Closed-walk bounds for the Γ-matrix Kitaev model on a bond-depleted triangular lattice, K = (3, 2, 2, 3)

Spins 3/2, each with five anticommuting Hermitian matrices Γ that square to 1, sit on an infinite triangular lattice with 1/6 of its bonds removed. Its 2D cell has four sites (A1, A2, B1, B2), and B2(1,0) is B2 shifted by (1,0) cells. Each cell's ten bonds form four symmetry classes:
class 1, K₁ = 3: A1–B2, A1–B2(1,0), A2–B1, A2–B1(−1,0) (making chains)
class 2, K₂ = 2: A1–A2(0,1), A1–A2(1,1) (making chains)
class 3, K₃ = 2: B1–B2, B1–B2(1,0) (making chains)
class 4, K₄ = 3: A1–B1, A2–B2 (making dimers)
A site uses a different Γ for each of its bonds in H = Σ K ΓᵢΓⱼ. Bound the ground-state energy per site, e, without assuming a flux sector.

Bounds are rounded outwards (lower ones down, upper ones up), and any percentage after “over” down. Gaps come from the printed bounds.

Kitaev's mapping turns H into free Majorana fermions with conserved bond signs uᵢⱼ = −uⱼᵢ = ±1. For the best signs, e = −⟨|ε|⟩/2, averaged over the eigenvalues ε of Mᵢⱼ = iKuᵢⱼ. Row sums show |ε| ≤ 13. The moments μₙ = ⟨εⁿ⟩ count closed walks, and odd loops cancel against their reverses. Let w₁, w₂, w₃ be the mean product of iu around these loops, from −1 (π flux) to 1:
w₁: A1–B1–A2–B2, two squares a cell
w₂: A1–B2(1,0)–A1(1,0)–A2(1,1), two squares a cell
w₃: A1–B2–B1–B2(1,0), two squares a cell
With ΣK² = 35 at A1 and 35 at B1,
  μ₂ = 35
  μ₄ = 2175 + 324w₁ + 144w₂ + 144w₃
  μ₆ = 159311 + 48600w₁ + 24624w₂ + 22680w₃ + 16686v
where −1 ≤ v ≤ 1 averages the 18 further loops a cell that 6 steps can trace.

Cauchy–Schwarz gives e ≥ −√μ₂/2 ≥ −2.9581. An even polynomial that touches t = |ε| from above at 5 and 7 uses more:
  219275 + 19371t² − 183t⁴ + t⁶ − 120960t = (t − 5)²(t − 7)²(179 + 24t + t²) ≥ 0.
Averaging gives 120960⟨|ε|⟩ ≤ 658546 − 10692w₁ − 1728w₂ − 3672w₃ + 16686v, which is at most 691324, at w₁ = −1, w₂ = −1, w₃ = −1 and v = 1. So e ≥ −172831/60480 > −2.8577.

For a trial sector, take u = 1 along each bond as listed, but −1 on A1–B2, A2–B1 and A2–B2, repeated in every cell. Then w₁ = −1, w₂ = −1 and w₃ = −1, and this sector has μ₄ = 1563 and μ₆ = 76205. Hölder's inequality gives e ≤ −√(μ₂³/μ₄)/2 ≤ −2.6187, and polynomials under |ε| of degree 8 and 60 give −2.7690 and −2.8174. An uncertified band sum is −2.8174.

Any even polynomial above |ε| on [0, 13] bounds e from below once every loop is given its worst flux. A linear program picks one of each degree, and Sturm's theorem checks it. The last two columns describe the uncertified optimum, and like the gap they use the loop relations.
degree | loop types | e ≥ | with loop relations | relative gap to −2.8174 | touches at t | w₁, w₂, w₃
2 | 0 | −2.9581 | −2.9581 | 5.0% | 5.9 | –
4 | 3 | −2.9170 | −2.9170 | 3.5% | 5.7, 13.0 | −1, −1, −1
6 | 10 | −2.8546 | −2.8317 | 0.51% | 3.8, 7.2 | −0.97, −0.97, −0.97
8 | 44 | −2.8546 | −2.8290 | 0.41% | 3.5, 7.1, 13.0 | −1, −1, −1
10 | 264 | −2.8546 | −2.8228 | 0.19% | 3.2, 6.7, 8.1 | −0.99, −0.99, −0.99
The 8860 loop relations at degree 10 are among the linear inequalities that follow when two loops' signs fix that of a third.

The best lower bound is the table's entry for degree 10 with loop relations, from a separate polynomial that isn't printed. So −2.8228 ≤ e ≤ −2.8174. At degree 10 with the loop relations, w₁ ≥ −0.93 would force e ≥ −2.8170, so over 96% of those squares have π flux; and w₂ ≥ −0.84 would force e ≥ −2.8169, so over 92% of those squares have π flux; and w₃ ≥ −0.85 would force e ≥ −2.8170, so over 92% of those squares have π flux.